Lowest level of a polyomino of 17 squares with repulsive and attractive walls

· A · · · ·
· B · C D ·
E F G H I J
K L M N · ·
· O P Q · ·

In the union of these 17 unit squares, a particle has the energy ∫|∇ψ|² + ∮αψ², so that ∂ψ/∂n + αψ = 0 on the boundary. Here α = −2 along the top of G and the right of J; and α = 1 on every other wall. Bound the lowest eigenvalue λ, in the continuum, and decide its sign. Where is the coarse lower bound's slack?

Bounds are rounded outwards (lower ones down, upper ones up). Gaps come from the printed numbers.

A constant ψ gives λ ≤ (1×22 − 2×2)/17 = 18/17. Along a straight run of squares, the energy per unit probability is at least the lowest level of an interval with the same length and end coefficients.

direction | runs | length | α at the ends | level ≥
along x | A, B | 1 | 1, 1 | 1.7070
along x | CD | 2 | 1, 1 | 0.7401
along x | EFGHIJ | 6 | −2, 1 | −4.0001
along x | KLMN | 4 | 1, 1 | 0.2899
along x | OPQ | 3 | 1, 1 | 0.4340
along y | ABFLO | 5 | 1, 1 | 0.2087
along y | CHNQ | 4 | 1, 1 | 0.2899
along y | DI, EK | 2 | 1, 1 | 0.7401
along y | GMP | 3 | −2, 1 | −4.0001
along y | J | 1 | 1, 1 | 1.7070

No square's two runs are cheaper than G's, so slicing gives λ ≥ −8.0002.

From above, try a piecewise bilinear ψ with these corner values:

 ·  0  0  ·  ·  ·  ·
 ·  0  0  0  0  0  ·
 0  0  0  0  0  1 10
 0  0  0  0  0  1 10
 0  0  0  0  0  ·  ·
 ·  0  0  0  0  ·  ·

Summed over A to Q, ∫|∇ψ|² = (0 + 0 + 0 + 4 + 0 + 0 + 0 + 0 + 6 + 486 + 0 + 0 + 0 + 0 + 0 + 0 + 0)/6 = 248/3 and ∫ψ² = (0 + 0 + 0 + 4 + 0 + 0 + 0 + 0 + 12 + 1332 + 0 + 0 + 0 + 0 + 0 + 0 + 0)/36 = 337/9. The integral of ψ² is 100 where α = −2 and 224/3 where α = 1. So λ ≤ −384/337 ≤ −1.139.

Hersch's method gives each shared edge its own number p, and adds p∫ψ² over that edge to the energy on one side and −p∫ψ² on the other, which changes nothing in total. Each square then separates into intervals with these Robin coefficients at their ends (α at walls), and λ is at least the lowest square's level. The table gives each interval's two coefficients and its ground state, with rounded constants and coordinates measured within the square, and adds up the exact levels, each rounded down.

square | x ends: ground state | y ends: ground state | level ≥
A | (1, 1): cos(1.31x − 0.65) | (−1.97, 1): cosh(1.99(1−y) + 0.55) | 1.7070 − 3.9776 = −2.2706
B | (1, 1): cos(1.31x − 0.65) | (−1.99, 1.97): cosh(1.99(1−y) + 2.6) | 1.7070 − 3.9617 = −2.2547
C | (1, −1.59): cosh(1.62x + 0.72) | (−0.28, 1): sin(0.594(1−y) + 0.54) | −2.6236 + 0.3531 = −2.2705
D | (1.59, 1): cos(1.44x − 0.83) | (−2.06, 1): cosh(2.08(1−y) + 0.52) | 2.0767 − 4.3372 = −2.2605
E | (1, −1.72): cosh(1.75x + 0.65) | (0.04, 1): cos(0.889y − 0.045) | −3.0577 + 0.7903 = −2.2674
F | (1.72, −2.23): cosh(2.24x + 1.0) | (1.65, 1.99): cos(1.66y − 0.78) | −5.0027 + 2.7513 = −2.2514
G | (2.23, 0.47): sin(1.36x + 0.55) | (0.83, −2): cosh(2.03y + 0.43) | 1.8424 − 4.1177 = −2.2753
H | (−0.47, −1.83): cosh(1.95x − 0.25) | (2.03, 0.28): sin(1.24y + 0.55) | −3.8185 + 1.5449 = −2.2736
I | (1.83, −2.13): cosh(2.13x + 1.3) | (1, 2.06): cos(1.52y − 0.58) | −4.5565 + 2.3047 = −2.2518
J | (2.13, −2): sinh(2.00x + 1.7) | (1, 1): cos(1.31y − 0.65) | −3.9906 + 1.7070 = −2.2836
K | (1, −1.69): cosh(1.72x + 0.67) | (1, −0.04): cos(0.830y − 0.88) | −2.9549 + 0.6887 = −2.2662
L | (1.69, −0.33): sin(0.739x + 0.41) | (1.1, −1.65): cosh(1.67y + 0.79) | 0.5455 − 2.8029 = −2.2574
M | (0.33, −1.25): cosh(1.36x + 0.25) | (1.65, −0.83): sinh(0.659y + 0.42) | −1.8371 − 0.4342 = −2.2713
N | (1.25, 1): cos(1.37x − 0.74) | (1.76, −2.03): cosh(2.04y + 1.3) | 1.8771 − 4.1414 = −2.2643
O | (1, −1.01): cosh(1.01x + 2.6) | (1, −1.1): cosh(1.11y + 1.5) | −1.0232 − 1.2383 = −2.2615
P | (1.01, −0.15): cos(0.739x − 0.94) | (1, −1.65): cosh(1.68y + 0.69) | 0.5459 − 2.8203 = −2.2744
Q | (0.15, 1): cos(0.960x − 0.15) | (1, −1.76): cosh(1.79y + 0.63) | 0.9225 − 3.1972 = −2.2747

Hence λ ≥ −2.2836, set by J. Subdividing tightens this. Each row below uses the optimal p on its grid for the lower bound, and Rayleigh–Ritz with piecewise biquadratic functions for the upper one. The best trial state's kinetic energy is 4.32. Graded parts grow as 1:3:5:… from both ends.

parts per side | numbers p | functions | lower | upper | gap/kinetic energy | time
1 | 22 | 93 | −2.2830 | −2.2107 | 1.7% | 10 ms
2 equal | 112 | 321 | −2.2803 | −2.2699 | 0.24% | 20 ms
4 graded | 496 | 1185 | −2.2778 | −2.2753 | 0.058% | 60 ms
8 graded | 2080 | 4545 | −2.27689 | −2.27644 | 0.010% | 0.2 s
16 graded | 8512 | 17793 | −2.27665 | −2.27654 | 0.0025% | 1.0 s

The attraction pulls λ below zero, which the bilinear trial state is the first to prove.

With undivided squares, the best p makes all 17 levels equal, and their Lagrange multipliers act as probabilities. On the best trial state the 17 inequalities have a total slack of −2.27654 − (−2.2830) ≈ 0.0065. The shares, uncertified, are:

square | multiplier | trial probability | slack
J | 98.2% | 98.2% | 20.5%
I | 1.6% | 1.6% | 15.5%
D | 0.2% | 0.2% | 60.8%
H | <0.1% | <0.1% | 1.2%
C | <0.1% | <0.1% | 0.5%
N | <0.1% | <0.1% | 1.0%
the other eleven together | <0.1% | <0.1% | 0.5%